Densest packings on the hcp lattice that avoid given separations

The infinite hcp lattice consists of the integer points (x, y, z) with x − y ≡ 0 mod 3 for even z and x − y ≡ 1 mod 3 for odd z, with metric R² = x² + xy + y² + 2z². Each site has an occupation n = 0 or 1. Pairs fall into symmetry classes, and no two particles may form a pair of an excluded class.

class | R² | example | pairs per site
1 | 3 | (0,0,0) to (1,1,0), Δz = 0 | 3
1′ | 3 | (0,0,0) to (1,0,1), Δz = ±1 | 3
2 | 6 | (0,0,0) to (0,2,1) | 3
3 | 8 | (0,0,0) to (0,0,2) | 1
4 | 9 | (0,0,0) to (2,1,1), Δz = ±1 | 6
4′ | 9 | (0,0,0) to (3,0,0), Δz = 0 | 3
5 | 11 | (0,0,0) to (1,1,2) | 6
6 | 12 | (0,0,0) to (2,2,0) | 3

Bound the greatest density θ of this hard-core gas, over all configurations, when the excluded classes are {1, 1′, 2, 3, 4}, {1, 1′, 2, 3, 4, 4′}, {1, 1′, 2, 3, 4, 4′, 5} or {1, 1′, 2, 3, 4, 4′, 5, 6}.

An inequality that holds in every state of a small cluster can be averaged over all the cluster's symmetry images. That makes it a linear constraint on θ = ⟨n⟩ in any configuration, periodic or not. Below, a, b, c, … are the values on a cluster's sites, in order, and brackets give the classes of their pairs.

Excluding {1, 1′, 2, 3, 4}.
On the pair a (0,0,0), b (1,1,0) [excluded], ⟨(1−a)(1−b)⟩ = 1 − 2θ ≥ 0. Hence θ ≤ 1/2.
On the equilateral triangle a (0,0,0), b (1,1,0), c (−1,2,0) [all pairs excluded], only one particle fits, so 1 − 3θ ≥ 0. Hence θ ≤ 1/3.
On the regular octahedron a (0,0,0), b (1,1,0), c (−1,2,0), d (1,0,1), e (−1,1,1), f (0,2,1) [all pairs excluded], only one particle fits, so 1 − 6θ ≥ 0. Hence θ ≤ 1/6.
With particles only where 2x − z ≡ 0 mod 6 (6-site cell, space group R32), θ = 1/6 is attained.

Excluding {1, 1′, 2, 3, 4, 4′}.
On a (0,0,0), b (1,1,0), c (−1,2,0), d (0,3,0), e (1,0,1), f (−1,1,1), g (2,1,1), k (0,2,1) [all pairs excluded], only one particle fits, so 1 − 8θ ≥ 0. Hence θ ≤ 1/8.
With particles only at (0,0,0), with periods (1,1,2), (1,1,−2), (−2,4,0) (8-site cell, space group Fmm2), θ = 1/8 is attained.

Excluding {1, 1′, 2, 3, 4, 4′, 5}.
On a (1,0,−1), b (2,1,−1), c (0,2,−1), d (1,3,−1), e (0,0,0), f (3,0,0), g (1,1,0), k (−1,2,0), l (2,2,0), m (0,3,0), o (1,0,1), p (−1,1,1), r (2,1,1), s (0,2,1), t (1,3,1), add these lines, whose means follow the arrows:
  p − (a + b + c + d + e + f + g + k + l + m + o + r + s) → −12θ
  el + fk − 2pt → 0, in a further class 6, with R² = 12
  de − lp → 0, in a further class 7, with R² = 15
  do − bp → 0, in a further class 8, with R² = 17
Over 27 allowed states the least sum is −1, so 1 − 12θ ≥ 0. Hence θ ≤ 1/12.
With particles only at (0,0,0), (1,3,3), with periods (2,2,0), (−2,4,0), (0,0,6) (24-site cell, space group Cmcm), θ = 1/12 is attained.

Excluding {1, 1′, 2, 3, 4, 4′, 5, 6}.
On a (1,0,−1), b (1,−2,0), c (2,−1,0), d (0,0,0), e (3,0,0), f (1,1,0), g (−1,2,0), k (2,2,0), l (0,3,0), m (2,−2,1), o (0,−1,1), p (3,−1,1), r (1,0,1), s (4,0,1), t (−1,1,1), u (2,1,1), v (0,2,1), w (−2,3,1), β (1,3,1), γ (2,−1,2), ζ (0,0,2), η (3,0,2), κ (1,1,2), ξ (−1,2,2), π (2,2,2), ρ (0,3,2), add:
  −3(p + t) − 4(γ + ζ) − 8(b + c + d + e + f + g + m + o + r + u + v + κ) → −110θ
  8(bu + bv + eo + gm) + 3(et + gp) − 4(βγ + βζ) − 5(kt + lp + pξ + pρ + tη + tπ) → 0, in class 7
  8bκ + 4(eζ + gγ) − 4(as + aw + kγ + lζ) → 0, in class 8
Over 140 allowed states the least sum is −8, so 4 − 55θ ≥ 0. Hence θ ≤ 4/55.
With particles only at (0,0,0), (2,1,5), with periods (3,0,−2), (0,3,2), (6,−6,2) (30-site cell, space group C2/m), θ = 1/15, which is 1/165 short.

excluded classes | sites in the largest cluster that the bound uses | upper bound | packing's density | gap relative to that density
{1, 1′, 2, 3, 4} | 6 | 1/6 | 1/6 | 0
{1, 1′, 2, 3, 4, 4′} | 8 | 1/8 | 1/8 | 0
{1, 1′, 2, 3, 4, 4′, 5} | 15 | 1/12 | 1/12 | 0
{1, 1′, 2, 3, 4, 4′, 5, 6} | 26 | 4/55 | 1/15 | 9.1%